Certifying the spin gap of a bow tie in the Hubbard model

The five sites have one orbital each, and the six bonds are 1–2–3, 4–5, 1–3, 1–4 and 1–5. The Hamiltonian is H = −t Σ hᵢⱼ + U Σ nᵢ↑nᵢ↓, where hᵢⱼ = Σσ (c†ᵢσ cⱼσ + h.c.) hops along a bond. Here t = −1 and U = 4, so energies are in units of |t|.

For five electrons in this finite lattice model, E(S) is the lowest energy with total spin S. Which spin lies lowest, and by how much?

Bounds are rounded outwards (lower ones down, upper ones up, after a tiny safety margin that can shift even round values). Gaps and percentages come from the rounded numbers.

The one-electron levels are −1.562, −1 (twice), 1 and 2.562, so five free electrons leave an open shell, with three in the two orbitals at −1. That level is spanned by |2⟩ − |3⟩ and |4⟩ − |5⟩, which share no site. The odd ring on sites 1, 4 and 5 puts the graph outside Lieb's theorem.

S | multiplets | free electrons | E(S) ≤ (numerical eigenvector)
1/2 | 75 | −6.12 | −2.646
3/2 | 24 | −4.12 | −2.045
5/2 | 1 | 0.00 | 0.001

The trial states suggest Δ = E(3/2) − E(1/2) ≈ 0.601, but a positive lower bound on Δ needs a lower bound on E(3/2) above −2.646. We minimize ⟨H⟩ over moments for which ⟨A†B⟩ is a positive semidefinite matrix, and verify the dual solution in interval arithmetic. The sector enters as ⟨A†Z⟩ = 0 for Z = Σnᵢ − 5 and the total Sᶻ − S and S⁺, which annihilate a multiplet's top state. Operators that lead to an impossible sector are set to annihilate the state. Moments are averaged over the eight permutations of the sites that preserve H. Rung 0 draws A and B from 1, cᵢσ, nᵢ, nᵢ↑nᵢ↓, cᵢ↑cᵢ↓ and the spins Sᵢ, and each later rung adds a family, all together with adjoints, spin-rotated images and i ↔ j.

rung | added | moments | seconds | E(1/2) ≥ | E(3/2) ≥ | Δ ≥ | Δ ≤
0 | – | 39 and 39 | 0.2 | −6.001 | −4.001 | −1.355 | 3.956
1 | nᵢ↓cᵢ↑ on the 5 sites | 53 and 53 | 0.2 | −3.433 | −2.240 | 0.406 | 1.388
2 | Sᶻᵢcⱼ↑ + S⁻ᵢcⱼ↓ on the 6 bonds | 100 and 100 | 0.3 | −2.817 | −2.077 | 0.569 | 0.772
3 | Sᶻᵢcₖ↑ + S⁻ᵢcₖ↓ on the 4 pairs i, k two bonds apart | 137 and 137 | 0.6 | −2.805 | −2.066 | 0.580 | 0.760
4 | nᵢcⱼ↑ on the 6 bonds | 192 and 192 | 1.2 | −2.753 | −2.046 | 0.600 | 0.708
5 | c†ᵢσ cⱼσ′ and cᵢσ cⱼσ′ on the 6 bonds | 219 and 219 | 1.6 | −2.741 | −2.046 | 0.600 | 0.696
6 | c†ⱼ↓cᵢ↑cᵢ↓ on the 6 bonds | 277 and 277 | 2.0 | −2.688 | −2.046 | 0.600 | 0.643
7 | the spin-½ parts of c†cc, one factor per site, on the 6 connected triples | 370 and 370 | 8.0 | −2.657 | −2.046 | 0.600 | 0.612

Rung 1 is the first to prove Δ > 0, and the last bracket is 2.0% as wide as the expected gap. For the other spins, a certified diagonalization gives E(5/2) ≥ −0.001. So the ground state is a doublet, and these bounds put every other spin at least 0.600 higher. Here the sectors are small enough for verified Cholesky factorizations of H − E. With the numerical eigenvectors they give −2.6468 ≤ E(1/2) ≤ −2.6467 and −2.0459 ≤ E(3/2) ≤ −2.0458, so 0.6008 ≤ Δ ≤ 0.6010. The differences of each rung's two lower bounds, 1.193, 0.740, 0.739, 0.707, 0.695, 0.642 and 0.611 from rung 1 on, are only estimates. At rung 7, a rotation-invariant mixture with only ⟨S²⟩ ≥ 15/4 has 166 moments and gives E(3/2) ≥ −2.046, with no loss at these digits. Keeping Sᶻ = 3/2 but dropping the condition on S⁺ gives −2.046, with no loss at these digits.

Some uncertified moments at rung 7, beside the symmetry-averaged trial states', are:

moment | S = 1/2, optimum | S = 1/2, trial | S = 3/2, optimum | S = 3/2, trial
⟨Sᶻ₁⟩ | −0.087 | −0.094 | −0.177 | −0.177
⟨Sᶻ₂⟩ | 0.147 | 0.149 | 0.419 | 0.419
⟨h₁₂⟩ | −0.767 | −0.776 | −0.821 | −0.821
⟨h₂₃⟩ | −0.798 | −0.791 | −0.046 | −0.046
electrons per orbital at −1.562 | 1.707 | 1.723 | 1.819 | 1.819
electrons per orbital at −1.000 | 1.386 | 1.381 | 1.000 | 1.000
electrons per orbital at 1.000 | 0.360 | 0.354 | 1.000 | 1.000
electrons per orbital at 2.562 | 0.162 | 0.160 | 0.181 | 0.181

For other values of U the first rungs give these lower bounds on Δ.

U | E(1/2) ≤ | E(3/2) ≤ | difference | rung 1 | rung 2 | rung 3 | rung 4 | rung 5 | rung 6 | rung 7
−8 | −19.209 | −11.224 | 7.985 | 7.607 | 7.758 | 7.828 | 7.979 | 7.983 | 7.984 | 7.984
−2 | −8.805 | −5.670 | 3.135 | 3.070 | 3.106 | 3.128 | 3.134 | 3.134 | 3.134 | 3.134
1 | −4.991 | −3.459 | 1.532 | 1.507 | 1.530 | 1.531 | 1.531 | 1.531 | 1.531 | 1.531
2 | −4.024 | −2.890 | 1.134 | 1.054 | 1.129 | 1.132 | 1.133 | 1.133 | 1.133 | 1.133
8 | −1.446 | −1.186 | 0.260 | 0.011 | 0.227 | 0.244 | 0.259 | 0.259 | 0.259 | 0.259
16 | −0.742 | −0.617 | 0.125 | −0.022 | 0.111 | 0.122 | 0.124 | 0.124 | 0.124 | 0.124